Weighted clusters for the spin-1/2 Heisenberg model on the bilayer kagome lattice, J = (1, 0.2)

Spins 1/2 sit on the infinite bilayer kagome lattice. Its 2D cell has six sites (A1 to A6), and A2(0,1) is A2 shifted by (0,1) cells. Each cell's 15 bonds form two symmetry classes:
class 1, J₁ = 1: A1–A2, A1–A2(0,1), A1–A3, A1–A3(−1,1), A2–A3, A2–A3(−1,0), A4–A5, A4–A5(−1,1), A4–A6, A4–A6(0,1), A5–A6, A5–A6(1,0) (in a layer, making separate nets)
class 2, J₂ = 0.2: A1–A4, A2–A6, A3–A5 (rungs, making dimers)
H = Σ J Sᵢ·Sⱼ counts each bond once, with ħ = 1. Bound the ground-state energy per site, e.

Bounds are rounded outwards (lower ones down, upper ones up), and a tiny safety margin can shift even round values. Gaps and percentages come from the printed numbers.

Let c₁, c₂ be the means of ⟨S·S⟩ over each class. Then e = 2c₁ + 0.1 c₂. Adding angular momenta shows 4c₁ + c₂ ≥ −7/4 on a five-arm star (A1, A2, A3, A4, A2(0,1), A3(−1,1)) and 3c₁ ≥ −3/4 on a triangle (A1, A2, A3). Multiplying by 0.1 and 8/15 and summing gives e ≥ −0.5750.

Any state bounds e from above. These repeat a unit along the given cell vectors, perhaps with commuting or disjoint gates on top, so that interval arithmetic can evaluate them on the infinite lattice.
optimized unit | repeated by | e ≤
six unentangled spins | (1,0) (0,1) | −0.275 + 10⁻⁶
six spins with 15 commuting gates exp(−iθSᶻSᶻ), one a bond, in local axes | (1,0) (0,1) | −0.3950
two 12-site clusters | (2,−2) (1,1) | −0.4002
two 12-site clusters joined by four 4-site gates | (2,0) (0,2) | −0.4214

For Anderson's cluster bound, spread one cell's total couplings, 12 for c₁ and 0.6 for c₂, over the matching terms in a cluster, to make an operator W. Averaged over its symmetry copies, ⟨W⟩ = 6e in the ground state, so e ≥ λ/6 for its lowest eigenvalue λ. The weights can be tuned, and other terms added with weights that cancel over equivalent places, since neither changes that average. These are six of 43 clusters tried with tuned weights, each the best trade-off of bound and simplicity in its size range, except V, picked as a weaker contrast:
I, A1 with four of its five neighbours: A1, A2, A3, A2(0,1), A4
II, A1 with its five neighbours: A1, A4, A2, A3, A2(0,1), A3(−1,1)
III, a class-1 triangle with eight of its nine neighbours: A1, A2, A3, A4, A5, A1(1,−1), A3(−1,1), A2(1,0), A2(0,1), A1(0,−1), A3(−1,0)
IV, a class-1 triangle with its nine neighbours: A1, A2, A3, A4, A5, A6, A1(0,−1), A2(1,0), A2(0,1), A3(−1,0), A1(1,−1), A3(−1,1)
V, a class-1 hexagon with six of its twelve neighbours: A1, A3, A2(1,0), A1(1,0), A3(0,1), A2(0,1), A4, A5, A4(1,0), A5(0,1), A6(1,0), A6(0,1)
VI, a class-1 triangle with its nine neighbours and two further sites: A1, A2, A3, A6, A4, A5, A1(1,−1), A3(−1,1), A2(1,0), A2(0,1), A1(0,−1), A3(−1,0), A4(0,−1), A5(−1,0)

The table has certified lower bounds on e, with the number of free weights in brackets. The gap is from a row's best bound to the best trial state's energy, relative to that energy's magnitude, 0.4214.
cluster | sites | bonds by class | equal weights | tuned weights | added pair terms | added four-site terms | gap | seconds
I | 5 | 4+1 | −0.7542 | −0.5352 (3) | −0.5319 (5) | −0.5290 (8) | 26% | <0.1
II | 6 | 6+1 | −0.5751 | −0.5123 (1) | none free | none free | 22% | <0.1
III | 11 | 13+2 | −0.5858 | −0.4860 (7) | −0.4835 (20) | not run | 15% | 0.4
IV | 12 | 15+3 | −0.5445 | −0.4848 (3) | −0.4829 (4) | −0.4793 (22) | 14% | 1
V | 12 | 12+6 | −0.9367 | none free | none free | none free | 122% | 0.1
VI | 14 | 18+5 | −0.5326 | −0.4840 (12) | −0.4802 (36) | not run | 14% | 5
On IV, tuned weights close 48% of the gap from −0.5445, added pair terms 1.5% and added four-site terms 2.9%. The 11 sites of III beat the 12 of V by 0.4532.

Number the sites of IV from 1 to 12. Each row's terms share its weight evenly.
for | terms | equal weight | mean in a ground state of that W | tuned weight
c₁ | 1–2, 1–3, 2–3 | 2.4 | −0.247 | 5.64
c₁ | 1–9, 1–12, 2–7, 2–10, 3–8, 3–11 | 4.8 | 0.000 | 4.89
c₁ | 4–5, 4–6, 5–6 | 2.4 | −0.247 | −0.05
c₁ | 7–10, 8–11, 9–12 | 2.4 | −0.750 | 1.52
c₂ | 1–4, 2–6, 3–5 | 0.6 | −0.471 | 0.6
Equal weights let c₁ be −0.750 on 7–10 but 0.000 on the equivalent 1–9. Tuning gives these two terms the weights 0.51 and 0.82, and both means become −0.233 in a mixture of the tuned W's lowest states. For total Sᶻ = 0, 1, 2, 3, 4, W's lowest levels are −2.9091, −2.9091, −2.9077, −2.7808, −2.1033, and no other sector goes below the least of them. With these rounded weights, interval Cholesky factorization proves W ≥ −2.9092, so e ≥ −0.4849. The table's −0.4848 comes from a separate certificate, with the weights tuned to seven decimals.

That optimum still tells apart operators that the lattice makes equivalent. Added terms equalize the set below.
added terms | mean beforehand | weight
S·S on 1–5, 1–6, 2–4, 2–5, 3–4, 3–6 | 0.070 | −0.337
S·S on 4–9, 4–12, 5–8, 5–11, 6–7, 6–10 | 0.109 | 0.337
The five earlier weights are now 5.687, 4.748, 0.162, 1.403, 0.6. With this rounding, W ≥ −2.8974, so e ≥ −0.4829, a gain of 0.002.

The best lower bound is the table's entry for IV with added four-site terms, whose certificate isn't printed. So −0.4793 ≤ e ≤ −0.4214, which is 0.1464 to 0.2043 below the unentangled state's −0.275. Diagonalizing 18 sites with periods (1,1) (1,−2) gives an uncertified −0.4616.
uncertified mean | optimum of cluster IV | best trial state | difference × coefficient in e
c₁ | −0.2318 | −0.2085 | 0.0466
c₂ | −0.1561 | −0.0447 | 0.0111
The last column adds up to 0.0577, which differs from cluster IV's gap of 0.0579 owing to rounding.

Retuning cluster IV, without added terms, at other values of J₂ gives these bounds, beside its uncertified means:
J₂ | e ≥ | c₁ | c₂
−0.4 | −0.5041 | −0.23 | 0.18
−0.2 | −0.4871 | −0.24 | 0.16
0 | −0.4731 | −0.24 | 0.04
0.4 | −0.5112 | −0.22 | −0.35
0.6 | −0.5511 | −0.21 | −0.43
1 | −0.6437 | −0.20 | −0.50
Used as a trial state at another J₂, the original ground state has energy e + (0.5 c₂)(J₂ − 0.2), which can't be below that row's bound. Since e ≤ −0.4214, J₂ = 1 gives c₂ ≥ (−0.6437 + 0.4214)/0.4 ≥ −0.556.